Bounds on the magnetization curve of the mixed-spin (3/2, 1/2) Heisenberg antiferromagnet on a modulated body-centred cubic lattice, J = (1, 1/2)

Spins 3/2 (A sites) and 1/2 (B sites) sit on an infinite body-centred cubic lattice with a periodic pattern of couplings. Its 3D cell has four sites (A1, A2, B1, B2), and B1(1,−1,0) is B1 shifted by (1,−1,0) cells. Each cell's 16 bonds form two symmetry classes:
class 1, J₁ = 1: A1–B1, A1–B1(1,−1,0), A1–B2, A1–B2(−1,−1,0), A2–B1(0,0,1), A2–B1(1,−1,1), A2–B2, A2–B2(−1,−1,0) (making separate nets)
class 2, J₂ = 1/2: A1–B1(1,0,0), A1–B1(0,−1,0), A1–B2(−1,0,0), A1–B2(0,−1,0), A2–B1(1,0,1), A2–B1(0,−1,1), A2–B2(−1,0,0), A2–B2(0,−1,0) (making separate nets)
H = Σ J Sᵢ·Sⱼ − h Σ Sᶻᵢ counts each bond once, with ħ = 1. Bound the ground-state energy per site e at every h ≥ 0, and the field h* at which all spins become polarized.

Decimal bounds and ranges are rounded outwards (lower ends down, upper ends up). Gaps come from the rounded bounds.

Let c₁, c₂ be the mean of ⟨S·S⟩ over each class, and m that of ⟨Sᶻ⟩, which by site letter is m = (1/2)m(A) + (1/2)m(B). Then e = 2c₁ + c₂ − hm. A piece with total spin T has Tᶻ ≤ T, so any rising line under its levels, plotted against T, is an operator inequality in Tᶻ. Averaged over the piece's symmetry copies, it holds for these means in any state. S₁, S₂, … are a piece's spins as listed, and a sum of spins shares its letter with its quantum number.

The bond B1–A1 has levels −5/4, 3/4 at T = 1, 2, so c₁ ≥ max[−5/4, 2m(A) + 2m(B) − 13/4].
The bond B1(1,0,0)–A1 likewise gives c₂ ≥ max[−5/4, 2m(A) + 2m(B) − 13/4].
(a) On the complete bipartite graph of 2 + 3 sites {A1, A2, B2, B2(−1,0,0), B2(−1,−1,0)}, K = S₁+S₂, L = S₃+S₄+S₅ and T = K+L give K·L = (1/2)T(T+1) − (1/2)L(L+1) − (1/2)K(K+1). Its lowest level for each T is −9/2, −6, −7/2, 0, 9/2 at T = 1/2, 3/2, 5/2, 7/2, 9/2, and Tᶻ averages to 2m(A) + 3m(B). So
  4c₁ + 2c₂ ≥ max[−6, 5m(A) + (15/2)m(B) − 39/4, 7m(A) + (21/2)m(B) − 49/4, 9m(A) + (27/2)m(B) − 63/4].
(b) On the eight-arm star {B1, A1, A1(−1,0,0), A1(0,1,0), A2(0,0,−1), A1(−1,1,0), A2(−1,0,−1), A2(0,1,−1), A2(−1,1,−1)}, K = S₂+…+S₉ and T = S₁+K give S₁·K = (1/2)T(T+1) − (1/2)K(K+1) − 3/8. Its lowest level for each T is −1, −3/2, −2, −5/2, −3, −7/2, −4, −9/2, −5, −11/2, −6, −13/2, 6 at T = 1/2, 3/2, 5/2, 7/2, 9/2, 11/2, 13/2, 15/2, 17/2, 19/2, 21/2, 23/2, 25/2, and Tᶻ averages to 8m(A) + m(B). So
  4c₁ + 4c₂ ≥ max[−13/2, 100m(A) + (25/2)m(B) − 601/4].
(c) On the square {B2, B2(−1,−1,0), A1, A2} (opposite corners first), K = S₁+S₂, L = S₃+S₄ and T = K+L give K·L = (1/2)T(T+1) − (1/2)L(L+1) − (1/2)K(K+1). Its lowest level for each T is −2, −3, −4, −1, 3 at T = 0, 1, 2, 3, 4, and Tᶻ averages to 2m(A) + 2m(B). So
  4c₁ ≥ max[−4, 6m(A) + 6m(B) − 10, 8m(A) + 8m(B) − 13].

Minimizing e under these, with c₁ ≤ 3/4, c₂ ≤ 3/4, |m(A)| ≤ 3/2 and |m(B)| ≤ 1/2, gives a broken line:
h | optimal c₁, c₂ | optimal m(A), m(B) | e ≥
0 to 3 | −1, −5/8 | 3/2, −1/2 | −21/8 − (1/2)h
3 to 281/37 | −209/272, −233/272 | 201/136, −11/34 | −651/272 − (157/272)h
281/37 to 10 | −59/89, −285/356 | 1313/890, −223/890 | −757/356 − (109/178)h
10 to 12 | −1/4, −1/4 | 37/25, 1/50 | −3/4 − (3/4)h
above 12 | 3/4, 3/4 | 3/2, 1/2 | 9/4 − h
As e is concave in h, and its slope is at least −1, only the corners need proof, each by a positive combination of the inequalities:
  h = 0: e = (c₁ + c₂) + c₁ ≥ −13/8 − 1 = −21/8
  h = 3: e = (c₁ + c₂) + (1/2)(2c₁ − 3m(A) − 3m(B)) ≥ −13/8 − 5/2 = −33/8
  h = 281/37: e = (35/148)(8c₁ + 4c₂ − 10m(A) − 15m(B)) + (1/148)(8c₁ + 8c₂ − 200m(A) − 25m(B)) + (1/37)(2c₁ − 3m(A) − 3m(B)) ≥ −1365/296 − 601/296 − 5/37 = −1003/148
  h = 10: e = (c₂ − 2m(A) − 2m(B)) + (2c₁ − 3m(A) − 3m(B)) ≥ −13/4 − 5 = −33/4
  h = 12: e = 2(c₁ − 2m(A) − 2m(B)) + (c₂ − 2m(A) − 2m(B)) ≥ −13/2 − 13/4 = −39/4

Trial states give upper bounds. In the cone state the spins have azimuth 0° at A1, 0° at A2, 180° at B1, 180° at B2 in every cell, and one polar angle θ. So e ≤ −(9/4) sin²θ + (9/4) cos²θ − h cos θ, which is least at cos θ = (1/9)h, up to 1.
State 1 has A1 and A2 down and the rest up: c₁ = −3/4, c₂ = −3/4 and m = −1/2, so e ≤ −9/4 + (1/2)h.
State 2 has B1 and B2 down and the rest up: c₁ = −3/4, c₂ = −3/4 and m = 1/2, so e ≤ −9/4 − (1/2)h.
State 3 has all spins up: c₁ = 3/4, c₂ = 3/4 and m = 1, so e ≤ 9/4 − h.

The pieces are added one at a time below. Gaps are relative to 2.250, the size of the trial energy at h = 0. The last column is what the inequalities allow once e is at most the trial energy, before that is rounded.
h | e ≥ from bonds | with (a) | with (b) | with (c) | e ≤ | gap | m over its saturated value
0 | −3.750 | −3.000 | −2.875 | −2.625 | −2.250 (state 1) | 17% | ≤ 0.60
2 | −4.750 | −4.000 | −3.875 | −3.625 | −3.250 (state 2) | 17% | 0.31 to 0.63
4 | −5.750 | −5.000 | −4.875 | −4.703 | −4.250 (state 2) | 20% | 0.40 to 0.67
6 | −6.750 | −6.000 | −5.940 | −5.857 | −5.250 (state 2) | 27% | 0.43 to 0.75
8 | −7.750 | −7.084 | −7.051 | −7.026 | −6.250 (state 2) | 34% | 0.45 to 0.88
10 | −8.750 | −8.417 | −8.376 | −8.250 | −7.750 (state 3) | 22% | 0.51 to 1.00

Above h = 12 the lower bound equals the polarized state's energy, so h* ≤ 12. The cone is lower than that state up to h = 9. Small tilts εu, with u = −1, −1, 3, 3 on A1, A2, B1, B2, do better. As Σ(uᵢ − uⱼ)² is 128 and 128 by class, they change a cell's energy by ε²/2 times hΣSᵢuᵢ² − ΣJSᵢSⱼ(uᵢ − uⱼ)² = 12h − 144, which is negative for h < 12. So h* = 12 exactly.